A lower bound on the ¹S energy of Mo³⁶⁺ from three moments of the distance between electrons

In Mo³⁶⁺, N = 6 electrons move around a fixed nucleus of charge Z = 42. In atomic units their nonrelativistic Hamiltonian is H = Σ h_i + Σ 1/r_ij, with h = −½∇² − Z/r and the second sum over the 15 pairs. We bound E, the lowest energy with total spin S = 0, orbital angular momentum L = 0 and even parity, in the continuum and not just in a basis set. H conserves those and the z components of S and L, so we fix them all. States and levels of H always mean those of this sector. Working is shown rounded, but the final bounds have been verified in interval arithmetic from the exact integrals. Bounds on E are rounded outwards, and the windows between them come from the printed numbers. Some other working uses unrounded values, so its last digits may not match, and a number printed as zero may only be small.

Shells and pairs
The levels of h are −Z²/2n², which is −882 for the K shell (1s) and −220.5 for the L shell (2s and 2p). Call everything orthogonal to them external, or X. There h ≥ −Z²/18 = −98.0. The lowest occupation of the shells is K²L⁴, with a one-electron energy of −(3/2)Z² = −2646. It has two ¹S terms, from the configurations A = 1s² 2s² 2p² and B = 1s² 2p⁴.

The mean of any function of r₁₂ in a pair state is a combination of the direct and exchange radial integrals F^k and G^k of its k-th Legendre component. For Z = 1 these are:
integral | r₁₂ | 1/r₁₂ | 1/r₁₂²
F⁰(1s,1s) | 35/16 | 5/8 | 2/3
F⁰(1s,2s) | 1007/162 | 17/81 | 0.09007
G⁰(1s,2s) | −896/19683 | 16/729 | 512/10935
F⁰(1s,2p) | 2549/486 | 59/243 | 0.08833
G¹(1s,2p) | −896/2187 | 112/2187 | 256/3645
F⁰(2s,2s) | 2167/256 | 77/512 | 4/105
F⁰(2s,2p) | 2001/256 | 83/512 | 17/420
G¹(2s,2p) | −837/256 | 45/512 | 3/56
F⁰(2p,2p) | 1815/256 | 93/512 | 11/210
F²(2p,2p) | −165/256 | 45/512 | 2/21

They scale as 1/Z, Z and Z². Here are the pair states at Z = 42, with the mean number of pairs that the ¹S terms have in each.
pair | number in A | number in B | integrals | ⟨r₁₂⟩ | ⟨1/r₁₂⟩ | ⟨1/r₁₂²⟩
1s² ¹S | 1 | 1 | F⁰ | 0.05208 | 26.25 | 1176
1s2s ¹S | 1 | 0 | F⁰ + G⁰ | 0.1469 | 9.737 | 241.5
1s2s ³S | 3 | 0 | F⁰ − G⁰ | 0.1491 | 7.893 | 76.28
1s2p ¹P° | 1 | 2 | F⁰ + (1/3)G¹ | 0.1216 | 10.91 | 197.1
1s2p ³P° | 3 | 6 | F⁰ − (1/3)G¹ | 0.1281 | 9.481 | 114.5
2s² ¹S | 1 | 0 | F⁰ | 0.2015 | 6.316 | 67.20
2s2p ¹P° | 1 | 0 | F⁰ + (1/3)G¹ | 0.1602 | 8.039 | 102.9
2s2p ³P° | 3 | 0 | F⁰ − (1/3)G¹ | 0.2121 | 5.578 | 39.90
2p² ¹S | 1 | 4/3 | F⁰ + (2/5)F² | 0.1627 | 9.105 | 159.6
2p² ³P | 0 | 3 | F⁰ − (1/5)F² | 0.1719 | 6.891 | 58.80
2p² ¹D | 0 | 5/3 | F⁰ + (1/25)F² | 0.1682 | 7.777 | 99.12
The pairs 2s² ¹S and 2p² ¹S have the same symmetry. The element between them, −G¹(2s,2p)/√3, is 0.04494 for r₁₂, −2.131 for 1/r₁₂ and −54.56 for 1/r₁₂². That is all that connects A and B, with a factor 2√3/3.

The upper bound
Summed over the pairs, the repulsion is 26.25 + 9.737 + 3·7.893 + 10.91 + 3·9.481 + 6.316 + 8.039 + 3·5.578 + 9.105 = 139.2 in A, likewise 150.7 in B, and −2.5 between them. The lower eigenvalue of that matrix is 138.7, so the hydrogenic state has the energy −2507.3. With Z − q in place of Z in its orbitals, it has −(3/2)(Z² − q²) + 3.303(Z − q). That is least at q = 1.10, and gives E ≤ −2509.1. Hydrogenic orbitals with the separate charges 41.7 for 1s, 40.4 for 2s and 39.4 for 2p, made orthogonal in order of n, give E ≤ −2509.7 from A alone.

A first lower bound
Bazley's inequality says that 1/r₁₂ ≥ Π(Π r₁₂ Π)⁻¹Π for any projector Π on pair states. For each pair we may choose Π according to where the other electrons are, since that commutes with everything that acts on the pair. Take Π to project on the KK, KL or LL pair states, whichever makes the number of K electrons 2. The resulting Hamiltonian conserves the occupation of the shells. With two K electrons, each pair within the K and L shells keeps a repulsion of 1/⟨r₁₂⟩. The exception is 2s² ¹S with 2p² ¹S, whose 2 × 2 matrix has to be inverted. That gives them 5.287 and 6.551, with −1.461 between them. All other pairs keep nothing.

In K²L⁴ the repulsion kept is 19.20 + 6.807 + 3·6.708 + 8.222 + 3·7.805 + 5.287 + 6.244 + 3·4.716 + 6.551 = 110.0 in A, likewise 118.6 in B, and −1.7 between them. The lower eigenvalue of that matrix is 109.7, which gives an energy of −2536.3. In K²L³X, the K and L electrons must have spin 1/2. Of such terms, 1s² 2s² 2p with 1s² 2p³ ²P° keeps the least repulsion, 19.20 + 6.807 + 3·6.708 + (1/2)·8.222 + (3/2)·7.805 + 5.287 + (1/2)·6.244 + (3/2)·4.716 = 77.4 in 1s² 2s² 2p, likewise 84.7 in 1s² 2p³, and −1.2 between them. The lower eigenvalue of that matrix is 77.2. In the same way, each other occupation that occurs in the sector has a floor under its energy.
occupation | one-electron energy ≥ | lowest term | repulsion kept | floor
K²L³X | −2523.5 | 1s² 2s² 2p with 1s² 2p³ ²P° | 77.2 | −2446.3
K²L²X² | −2401.0 | 1s² 2s² with 1s² 2p² ¹S | 51.1 | −2349.9
KL⁵ | −1984.5 | – | 0 | −1984.5
KL⁴X | −1862.0 | – | 0 | −1862.0
KL³X² | −1739.5 | – | 0 | −1739.5
L⁶ | −1323.0 | – | 0 | −1323.0
L⁵X | −1200.5 | – | 0 | −1200.5
L⁴X² | −1078.0 | – | 0 | −1078.0
Of the remaining occupations that symmetry doesn't rule out, K²LX³ has the lowest floor, −2245.8.
Every floor is higher, so E ≥ −2536.4.

Spending the spare energy
The other occupations have energy to spare, and we can trade it for more repulsion in the lowest one. Write V = 1/r₁₂, W = Π(Π r₁₂ Π)⁻¹Π and Q = 1 − Π. Bazley's inequality loses Δ = ΠVΠ − W. For any operator Y, expanding (1 − r₁₂Y)†V(1 − r₁₂Y) ≥ 0 gives V ≥ Y + Y† − Y†r₁₂Y. With Y = (1 − τ)W + τVΠ, that is V ≥ ΠVΠ − (1 − τ)²Δ + τ(QVΠ + ΠVQ). The last term takes the pair out of Π, and we remove it by completing a square with any κ > 0:
V ≥ ΠVΠ − (1 − τ)²Δ − τ²σ²/κ − κQ, where σ² = ΠV²Π − (ΠVΠ)².
The best τ is Δκ/(Δκ + σ²), which recovers τΔ. In return, a pair that is outside Π now attracts with strength κ. We use this only where the other electrons' shells are those of K²L⁴ less a pair in Π, with its own κ and τ for KK, KL and LL pairs, and keep Bazley's inequality elsewhere.

For example, 1s2p ³P° has Δ = 9.481 − 1/0.1281 = 1.68 and σ² = 114.5 − 9.481² = 24.6. For small κ a class of pairs recovers about κΔ²/σ². Summed over the pairs:
pairs | Δ | σ² | Δ²/σ² in A
KK | 7.05 | 487 | 0.10
KL | 14.2 in A, 15.4 in B | 341 in A, 304 in B | 0.59
LL | 7.97 in A, 9.67 in B, −0.774 between | 160 in A, 195 in B, −25.0 between | 0.40

Each other occupation pays for every pair whose removal leaves the same shells as removing a pair from K²L⁴. Its spare energy, the height of its floor above −2536.3, has to cover both that payment and the gain in the bound.
occupation | spare energy | payment
K²L³X | 90.1 | 2κ_KL + 3κ_LL
K²L²X² | 186.4 | κ_LL
KL⁵ | 551.8 | 5κ_KK + 10κ_KL
KL⁴X | 674.3 | κ_KK + 4κ_KL
KL³X² | 796.8 | κ_KL
L⁶ | 1213 | 15κ_KK
L⁵X | 1336 | 5κ_KK
L⁴X² | 1458 | κ_KK

The occupation with the least to spare for each payment is K²L³X. A unit of its spare energy buys at first 0.59/2 = 0.30 from KL pairs or 0.40/3 = 0.13 from LL pairs. It pays nothing for KK pairs, so only the other occupations limit κ_KK. We optimize the prices in several forms, to two digits, and note which occupation has the least left over.
form | κ_KK | κ_KL | κ_LL | least left over | gain
all equal | 15 | 15 | 15 | K²L³X | 10.1
only KK pairs | 80 | 0 | 0 | L⁶ | 3.8
only KK and KL pairs | 34 | 37 | 0 | KL⁵ | 11.0
only KK and LL pairs | 80 | 0 | 27 | K²L³X | 8.3
all free | 65 | 21 | 11 | K²L³X | 12.9

The proof
KK pairs: σ²/κ is 487/65 = 7.49, so take τ = 0.48 ≈ 7.05/(7.05 + 7.49). The loss is 0.52²·7.05 + 0.48²·7.49 = 3.63.
KL pairs: σ²/κ is 341/21 = 16.2, so take τ = 0.47 ≈ 14.2/(14.2 + 16.2). The loss is 0.53²·14.2 + 0.47²·16.2 = 7.57 in A, 7.53 in B.
LL pairs: σ²/κ is 160/11 = 14.5, so take τ = 0.35 ≈ 7.97/(7.97 + 14.5). The loss is 0.65²·7.97 + 0.35²·14.5 = 5.14 in A, 6.25 in B, −0.606 between.
So K²L⁴ keeps a repulsion of 122.9 in A, 133.3 in B and −1.9 between them, with the lower eigenvalue 122.6, for an energy of −2523.4. After paying, the lowest other floors are −2446.3 − 2·21 − 3·11 = −2521.3 for K²L³X, −1984.5 − 5·65 − 10·21 = −2519.5 for KL⁵ and −2349.9 − 11 = −2360.9 for K²L²X².

Result
−2523.5 ≤ E ≤ −2509.7. The window of 13.8 is 9.9% of the hydrogenic state's repulsion, where Bazley's inequality alone left 26.7.